A trapped particle with a non-parabolic dispersion

(a) A particle on the line has the energy K + x², with ħ = 1 and K = p⁴/4 + 9p, where p is its momentum. Enclose its lowest level, written E₀.
(b) As in (a), with K = 4p⁴ + 9p.
(c) As in (a), with K = 9p⁴ + 9p.

Bounds are rounded outwards (lower ones down, upper ones up). Gaps and percentages come from the rounded numbers as printed.

(a) In momentum space the trap acts as the kinetic energy and K as the potential. Renaming p as x gives H = −d²/dx² + V. Here V = x⁴/4 + 9x.

For real W(x), integrating ‖ψ′ + Wψ‖² by parts gives H = A†A + U, with A = d/dx + W and U = V + W′ − W². As A†A ≥ 0, E₀ ≥ inf U, and a number lies under U if the difference can be written with no negative term.

With W = ax², U = (1/4 − a²)x⁴ + (2a + 9)x, and inf U is largest near a = −0.109. For W = −x²/5,
  W′ = −2x/5 and W² = x⁴/25
  U = 21x⁴/100 + 43x/5
  U + 421/30 = 21x⁴/100 + 43x/5 + 421/30 = (21/100)(x² − 14/3)² + (43/22)(x + 11/5)² + 3x²/550 ≥ 0
so E₀ ≥ −421/30 > −14.04.

With W = bx² + a, U = (1/4 − b²)x⁴ − 2abx² + (2b + 9)x − a², and inf U is largest near a = 2.00 and b = −0.500. For W = 2 − x²/2,
  W′ = −x and W² = x⁴/4 − 2x² + 4
  U = 2x² + 8x − 4
  U + 12 = 2x² + 8x + 8 = 2(x + 2)² ≥ 0
so E₀ ≥ −12.

Upper bound. The mean energy of any trial state is at least E₀. Take ψ = φ = e^(−5(x + 2)²/4), so that ψ′/φ = −5x/2 − 5. Averaging over the normalized φ², x is Gaussian with mean −2 and variance 1/5, so ⟨x⟩ = −2, ⟨x²⟩ = 21/5 and ⟨x⁴⟩ = 523/25. Then
  kinetic = ⟨25x²/4 + 25x + 25⟩ = 105/4 − 50 + 25 = 5/4
  potential = ⟨x⁴/4 + 9x⟩ = 523/100 − 18 = −1277/100
and E₀ ≤ 5/4 − 1277/100 = −288/25 = −11.52.

So −12.00 ≤ E₀ ≤ −11.52, a gap of 19% of the zero-point energy (2.51). Numerically (uncertified) E₀ ≈ −11.535. On the same scale the lower bounds −14.04 and −12.00 miss it by 100% and 19%, and the upper by 0.60%.

(b) Here V = 4x⁴ + 9x.

With W = ax², U = (4 − a²)x⁴ + (2a + 9)x, and inf U is largest near a = −1.37. For W = −x²,
  W′ = −2x and W² = x⁴
  U = 3x⁴ + 7x
  U + 22/5 = 3x⁴ + 7x + 22/5 = 3(x² − 2/3)² + 4(x + 7/8)² + 1/240 ≥ 0
so E₀ ≥ −22/5 = −4.4.

With W = bx² + a, U = (4 − b²)x⁴ − 2abx² + (2b + 9)x − a², and inf U is largest near a = 0.921 and b = −2.00. For W = 1 − 2x²,
  W′ = −4x and W² = 4x⁴ − 4x² + 1
  U = 4x² + 5x − 1
  U + 41/16 = 4x² + 5x + 25/16 = 4(x + 5/8)² ≥ 0
so E₀ ≥ −41/16 > −2.563.

With W = kx² + bx + a, U = (4 − k²)x⁴ − 2bkx³ − (2ak + b²)x² + (−2ab + 2k + 9)x + b − a², and inf U is largest near a = 1.76, b = 1.36 and k = −1.54. For W = −23x²/15 + 41x/30 + 53/30,
  W′ = 41/30 − 46x/15 and W² = 529x⁴/225 − 943x³/225 − 71x²/20 + 2173x/450 + 2809/900
  U = 371x⁴/225 + 943x³/225 + 71x²/20 + 497x/450 − 1579/900
  U + 15/8 = (371/225)(x² + 943x/742 + 1/4)² + (289/6300)(x + 21/34)² + 5497x²/333900 ≥ 0
so E₀ ≥ −15/8 = −1.875.

Upper bound. Take ψ = φ = e^(−2(x + 2/3)²), so that ψ′/φ = −4x − 8/3. Averaging over the normalized φ², x is Gaussian with mean −2/3 and variance 1/8, so ⟨x⟩ = −2/3, ⟨x²⟩ = 41/72 and ⟨x⁴⟩ = 2995/5184. Then
  kinetic = ⟨16x² + 64x/3 + 64/9⟩ = 82/9 − 128/9 + 64/9 = 2
  potential = ⟨4x⁴ + 9x⟩ = 2995/1296 − 6 = −4781/1296
and E₀ ≤ 2 − 4781/1296 = −2189/1296 < −1.689.

So −1.875 ≤ E₀ ≤ −1.689, a gap of 4.9% of the zero-point energy (3.80). Numerically (uncertified) E₀ ≈ −1.7728. On the same scale the lower bounds −4.400, −2.563 and −1.875 miss it by 69%, 21% and 2.7%, and the upper by 2.2%.

(c) Here V = 9x⁴ + 9x.

With W = ax², U = (9 − a²)x⁴ + (2a + 9)x, and inf U is largest near a = −2.55. For W = −2x²,
  W′ = −4x and W² = 4x⁴
  U = 5x⁴ + 5x
  U + 19/8 = 5x⁴ + 5x + 19/8 = 5(x² − 2/5)² + 4(x + 5/8)² + 1/80 ≥ 0
so E₀ ≥ −19/8 > −2.38.

With W = bx² + a, U = (9 − b²)x⁴ − 2abx² + (2b + 9)x − a², and inf U is largest near a = 0.572 and b = −3.00. For W = 1/2 − 3x²,
  W′ = −6x and W² = 9x⁴ − 3x² + 1/4
  U = 3x² + 3x − 1/4
  U + 1 = 3x² + 3x + 3/4 = 3(x + 1/2)² ≥ 0
so E₀ ≥ −1.

With W = kx² + bx + a, U = (9 − k²)x⁴ − 2bkx³ − (2ak + b²)x² + (−2ab + 2k + 9)x + b − a², and inf U is largest near a = 1.36, b = 1.65 and k = −2.16. For W = −17x²/8 + 27x/16 + 11/8,
  W′ = 27/16 − 17x/4 and W² = 289x⁴/64 − 459x³/64 − 767x²/256 + 297x/64 + 121/64
  U = 287x⁴/64 + 459x³/64 + 767x²/256 + 7x/64 − 13/64
  U + 7/30 = (287/64)x²(x + 459/574)² + 33x²/9184 + (1/8)(x + 7/16)² + 193/30720 ≥ 0
so E₀ ≥ −7/30 > −0.24.

Upper bound. Take ψ = φ = e^(−9(x + 1/2)²/4), so that ψ′/φ = −9x/2 − 9/4. Averaging over the normalized φ², x is Gaussian with mean −1/2 and variance 1/9, so ⟨x⟩ = −1/2, ⟨x²⟩ = 13/36 and ⟨x⁴⟩ = 115/432. Then
  kinetic = ⟨81x²/4 + 81x/4 + 81/16⟩ = 117/16 − 81/8 + 81/16 = 9/4
  potential = ⟨9x⁴ + 9x⟩ = 115/48 − 9/2 = −101/48
and E₀ ≤ 9/4 − 101/48 = 7/48 < 0.15.

So −0.24 ≤ E₀ ≤ 0.15, a gap of 9.2% of the zero-point energy (4.25). Numerically (uncertified) E₀ ≈ 0.000. On the same scale the lower bounds −2.38, −1.00 and −0.24 miss it by 56%, 24% and 5.6%, and the upper by 3.5%.